Density-matrix bounds for MgAlH as the Mg–Al bond stretches, (4e, 7o)

The model geometry is Cs, with these bond lengths in Å: Mg–Al 2.92; Al–H 1.69. Angle: H–Al–Mg 68°. From there Mg–Al is set to r = 2.5, 2.92, 3.5, 4.2, 5, 5.8 and 7.3 Å, the pieces moving rigidly. At each point H is the Coulomb Hamiltonian of 4 electrons in the 7 natural orbitals of a ¹A′ CASSCF/cc-pVDZ solution, with 11 inner orbitals (9 a′, 2 a″) kept full. This finite model is defined by its integrals in double precision, and its lower bounds say nothing about the continuum.

Orbitals at 2.92 Å (Cs labels; main atomic weights):
1 (a′): σ(Mg–Al); Al 3s 58%, Mg 3s 20%
2 (a′): nonbonding; Mg 3s 65%, Al 3p 18%
3 (a′): σ(Mg–Al); Al 3p 60%, Mg 3p 26%
4 (a″): Al 3pπ
5 (a″): Mg 3pπ
6 (a′): Mg 3p
7 (a′): σ*(Mg–Al); Mg 3p 58%, Al 3p 15%, non-valence 22%

E(r) is H's lowest singlet eigenvalue, in millihartree (mEh) from −442.055 hartree. The correlation energy will mean its depth below the restricted Hartree–Fock solution of H that is reached from Φ, the closed-shell determinant of these orbitals with most weight in that state. How do the lower bounds hold up along this path, and do MP2 or coupled cluster fall below them?

Energy bounds are rounded outwards (lower ones down, upper ones up), and MP2, CCSD and CCSD(T) energies towards E. The bounds' gaps, and the percentages that follow, come from the printed numbers, and are rounded up where marked ≤.

⟨H⟩ is linear in the one- and two-electron density matrices (the moments), so its minimum under conditions that every state obeys is a lower bound, here certified in interval arithmetic. The minimizing moments are called the optimum. With annihilators a, occupations n = a†a and their total N, ⟨B†B⟩ ≥ 0 for any linear combination B of monomials aa (D), a†a† (Q) or a†a (G). For aaa (T1) or a†aa (T2), the three-electron terms cancel in ⟨B†B + BB†⟩ ≥ 0. The moments are spin-invariant, and obey the sum rules ⟨X(N − 4)⟩ = ⟨XS_z⟩ = 0 for X = 1 or a†a.

Full CI gives the trial state Ψ (¹A′), which is numerically exact, so the gaps below are the lower bounds' own slack.
r | natural occupations | weight of Φ | correlation energy | E ≤
2.5 Å | 1.91 1.82 0.13 0.07 0.04 0.02 0.02 | 0.86 | 60.5 | −44.044
2.92 Å | 1.89 1.84 0.10 0.07 0.04 0.03 0.03 | 0.87 | 60.2 | −60.699
3.5 Å | 1.88 1.85 0.08 0.07 0.05 0.04 0.04 | 0.87 | 61.3 | −66.692
4.2 Å | 1.87 1.85 0.07 0.06 0.05 0.05 0.05 | 0.87 | 62.2 | −68.520
5 Å | 1.87 1.85 0.07 0.06 0.05 0.05 0.05 | 0.87 | 62.4 | −68.892
5.8 Å | 1.87 1.85 0.06 0.06 0.05 0.05 0.05 | 0.87 | 62.4 | −68.875
7.3 Å | 1.87 1.85 0.06 0.06 0.05 0.05 0.05 | 0.87 | 62.4 | −68.802

Lower bounds, with each gap as a share of the correlation energy:
r | DQ | DQG | DQG+T1 | DQG+T1+T2
2.5 Å | −112.8 (114%) | −49.05 (8.3%) | −47.89 (6.4%) | −44.191 (0.24%)
2.92 Å | −119.3 (97%) | −63.83 (5.2%) | −63.09 (4.0%) | −60.764 (0.11%)
3.5 Å | −117.1 (82%) | −68.204 (2.5%) | −67.897 (2.0%) | −66.717 (0.041%)
4.2 Å | −120.2 (83%) | −69.032 (0.82%) | −68.917 (0.64%) | −68.529 (0.014%)
5 Å | −135.1 (106%) | −69.066 (0.28%) | −69.022 (0.21%) | −68.895 (0.0048%)
5.8 Å | −151.8 (133%) | −68.955 (0.13%) | −68.930 (0.088%) | −68.877 (≤ 0.0033%)
7.3 Å | −176.9 (173%) | −68.828 (0.042%) | −68.818 (0.026%) | −68.803 (≤ 0.0017%)
mean seconds | 0.05 | 0.1 | 0.2 | 1.4

Next is the DQG optimum, uncertified. An eigenvalue is the least value of a condition's mean square over B with coefficients of norm 1 (– if above −10⁻⁵).
r | DQG gap | largest difference from Ψ's occupations | T1 eigenvalue | T2 eigenvalue | gap closed by T1
2.5 Å | 5.006 | 0.022 | −0.016 | −0.023 | 23%
2.92 Å | 3.131 | 0.011 | −0.011 | −0.019 | 24%
3.5 Å | 1.512 | 0.0056 | −0.0082 | −0.013 | 20%
4.2 Å | 0.512 | 0.0025 | −0.012 | −0.023 | 22%
5 Å | 0.174 | 0.0008 | −0.021 | −0.050 | 25%
5.8 Å | 0.080 | 0.0003 | −0.022 | −0.061 | 31%
7.3 Å | 0.026 | 0.0001 | −0.023 | −0.066 | 38%

At 2.5 Å, where the DQG gap is largest in mEh, Ψ has the leading weights |2200000⟩ 0.864, |2020000⟩ 0.051, |0202000⟩ 0.017 (digits are occupations of that point's natural orbitals, in order). The DQG optimum violates T2, for example on orbitals 1 [σ(Mg–Al)], 2 [mixed], 3 [nonbonding], 4 [Al 3pπ] and 5 [Mg 3pπ]. Take B₁ = a†₂↓a₄↑a₃↑, B₂ = a†₁↓a₅↑a₃↑, B₃ = a†₃↓a₄↑a₂↑ and B₄ = a†₄↓a₃↑a₂↑, with {B₂†, B₃} = 0 (braces are anticommutators).
rounded mean of | Ψ | DQG
{B₁†, B₁} = (1−n₂↓)n₃↑n₄↑ + n₂↓(1−n₃↑)(1−n₄↑) = n₂↓ − n₂↓n₃↑ − n₂↓n₄↑ + n₃↑n₄↑ | 0.8808 | 0.8838
{B₂†, B₂} = (1−n₁↓)n₃↑n₅↑ + n₁↓(1−n₃↑)(1−n₅↑) | 0.8845 | 0.8830
{B₃†, B₃} = n₂↑(1−n₃↓)n₄↑ + (1−n₂↑)n₃↓(1−n₄↑) | 0.0791 | 0.0752
{B₄†, B₄} = n₂↑n₃↑(1−n₄↓) + (1−n₂↑)(1−n₃↑)n₄↓ | 0.0196 | 0.0149
{B₁†, B₂} = −[n₃↑ + (1−n₃↑)]a†₁↓a†₄↑a₅↑a₂↓ = −a†₁↓a†₄↑a₅↑a₂↓ | 0.0067 | 0.0043
{B₁†, B₃} = −[n₄↑ + (1−n₄↑)]a†₃↑a†₃↓a₂↓a₂↑ = −a†₃↑a†₃↓a₂↓a₂↑ | 0.2162 | 0.2298
{B₁†, B₄} = [n₃↑ + (1−n₃↑)]a†₄↑a†₄↓a₂↓a₂↑ = a†₄↑a†₄↓a₂↓a₂↑ | −0.0624 | −0.0518
{B₂†, B₄} = [n₃↑ + (1−n₃↑)]a†₄↓a†₅↑a₂↑a₁↓ = a†₄↓a†₅↑a₂↑a₁↓ | −0.0637 | −0.0742
{B₃†, B₄} = −[n₂↑ + (1−n₂↑)]a†₄↑a†₄↓a₃↓a₃↑ = −a†₄↑a†₄↓a₃↓a₃↑ | −0.0224 | −0.0267
For B = B₁ − B₂ − 6B₃ − 8B₄, the last column gives ⟨B†B + BB†⟩ = 0.8838 + 0.8830 + 36×0.0752 + 64×0.0149 − 2×0.0043 − 12×0.2298 + 16×0.0518 − 16×0.0742 − 96×0.0267 = −0.2602, against 1.0883 in Ψ. Alone, this 4×4 block gives E ≥ −49.00, closing 1.0% of the gap.

That optimum also violates T1, for example on orbitals 1 [σ(Mg–Al)], 2 [mixed], 3 [nonbonding], 4 [Al 3pπ] and 5 [Mg 3pπ]. Take B₁ = a₂↓a₂↑a₁↑, B₂ = a₃↓a₃↑a₁↑, B₃ = a₅↓a₄↑a₂↑ and B₄ = a₄↓a₄↑a₁↑, with {B₂†, B₃} = 0.
rounded mean of | Ψ | DQG
{B₁†, B₁} = n₁↑n₂↑n₂↓ + (1−n₁↑)(1−n₂↑)(1−n₂↓) = 1 − n₁↑ − n₂↑ − n₂↓ + n₁↑n₂↑ + n₁↑n₂↓ + n₂↑n₂↓ | 0.86782 | 0.88555
{B₂†, B₂} = n₁↑n₃↑n₃↓ + (1−n₁↑)(1−n₃↑)(1−n₃↓) | 0.08453 | 0.08127
{B₃†, B₃} = n₂↑n₄↑n₅↓ + (1−n₂↑)(1−n₄↑)(1−n₅↓) | 0.07635 | 0.07440
{B₄†, B₄} = n₁↑n₄↑n₄↓ + (1−n₁↑)(1−n₄↑)(1−n₄↓) | 0.02428 | 0.01374
{B₁†, B₂} = [n₁↑ + (1−n₁↑)]a†₂↑a†₂↓a₃↓a₃↑ = a†₂↑a†₂↓a₃↓a₃↑ | −0.21620 | −0.22979
{B₁†, B₃} = −[n₂↑ + (1−n₂↑)]a†₁↑a†₂↓a₅↓a₄↑ = −a†₁↑a†₂↓a₅↓a₄↑ | 0.06372 | 0.07423
{B₁†, B₄} = [n₁↑ + (1−n₁↑)]a†₂↑a†₂↓a₄↓a₄↑ = a†₂↑a†₂↓a₄↓a₄↑ | −0.06240 | −0.05178
{B₂†, B₄} = [n₁↑ + (1−n₁↑)]a†₃↑a†₃↓a₄↓a₄↑ = a†₃↑a†₃↓a₄↓a₄↑ | 0.02244 | 0.02673
{B₃†, B₄} = [n₄↑ + (1−n₄↑)]a†₂↑a†₅↓a₄↓a₁↑ = a†₂↑a†₅↓a₄↓a₁↑ | −0.00673 | −0.00433
For B = 3B₁ + 14B₂ − 4B₃ − 17B₄, the last column gives ⟨B†B + BB†⟩ = 9×0.88555 + 196×0.08127 + 16×0.07440 + 289×0.01374 − 84×0.22979 − 24×0.07423 + 102×0.05178 − 476×0.02673 − 136×0.00433 = −0.05455, against 7.69478 in Ψ. Alone, this 4×4 block gains next to nothing.

At 2.92 Å, Ψ has the leading weights |2200000⟩ 0.869, |2020000⟩ 0.030, |0202000⟩ 0.016. The DQG optimum violates T2, for example on orbitals 1 [σ(Mg–Al)], 4 [Al 3pπ] and 5 [Mg 3pπ]. Take B₁ = a†₅↓a₅↑a₁↑ and B₂ = a†₅↓a₄↑a₁↑.
rounded mean of | Ψ | DQG
{B₁†, B₁} = n₁↑n₅↑(1−n₅↓) + (1−n₁↑)(1−n₅↑)n₅↓ = n₅↓ + n₁↑n₅↑ − n₁↑n₅↓ − n₅↑n₅↓ | 0.0075 | 0.0067
{B₂†, B₂} = n₁↑n₄↑(1−n₅↓) + (1−n₁↑)(1−n₄↑)n₅↓ | 0.0093 | 0.0041
{B₁†, B₂} = [n₁↑(1−n₅↓) − (1−n₁↑)n₅↓]a†₅↑a₄↑ = (n₁↑ − n₅↓)a†₅↑a₄↑ | −0.0031 | −0.0066
In the last column the cross term's size exceeds the Cauchy–Schwarz limit √(0.0067×0.0041) = 0.0052. For B = B₁ + B₂, ⟨B†B + BB†⟩ = 0.0067 + 0.0041 − 2×0.0066 = −0.0024, against 0.0106 in Ψ. Alone, this 2×2 block gains next to nothing.

MP2, CCSD (iterated from the CISD amplitudes) and CCSD(T) are floating-point values for the same H, on the restricted Hartree–Fock solution that Φ relaxes to. A ? means that the printed bounds do not decide. Unmarked values lie above E.
r | HOMO–LUMO gap (hartree) | MP2 | CCSD | CCSD(T)
2.5 Å | 0.28 | −17.6 | −43.58 | −43.79
2.92 Å | 0.30 | −33.4 | −60.30 | −60.500
3.5 Å | 0.32 | −37.9 | −66.47 | −66.589
4.2 Å | 0.33 | −38.9 | −68.444 | −68.484
5 Å | 0.35 | −38.9 | −68.872 | −68.881
5.8 Å | 0.36 | −38.9 | −68.870 | −68.872
7.3 Å | 0.36 | −38.8 | −68.802 ? | −68.802 ?
None of the values shown falls below a lower bound.

One point's lower bound and another's upper bound enclose E(7.3 Å) − E(5 Å), which the trial energies put at 0.09.
conditions | at least | at most | width over that
DQG | −68.828 − (−68.892) = 0.064 | −68.802 − (−69.066) = 0.264 | 222%
DQG+T1 | −68.818 − (−68.892) = 0.074 | −68.802 − (−69.022) = 0.22 | 162%
DQG+T1+T2 | −68.803 − (−68.892) = 0.089 | −68.802 − (−68.895) = 0.093 | 4.4%
DQG+T1+T2 proves that 5 Å is the lowest of these points in this orbital space, whereas DQG+T1 cannot rule out 4.2 Å or 5.8 Å. That order need not hold for the real molecule.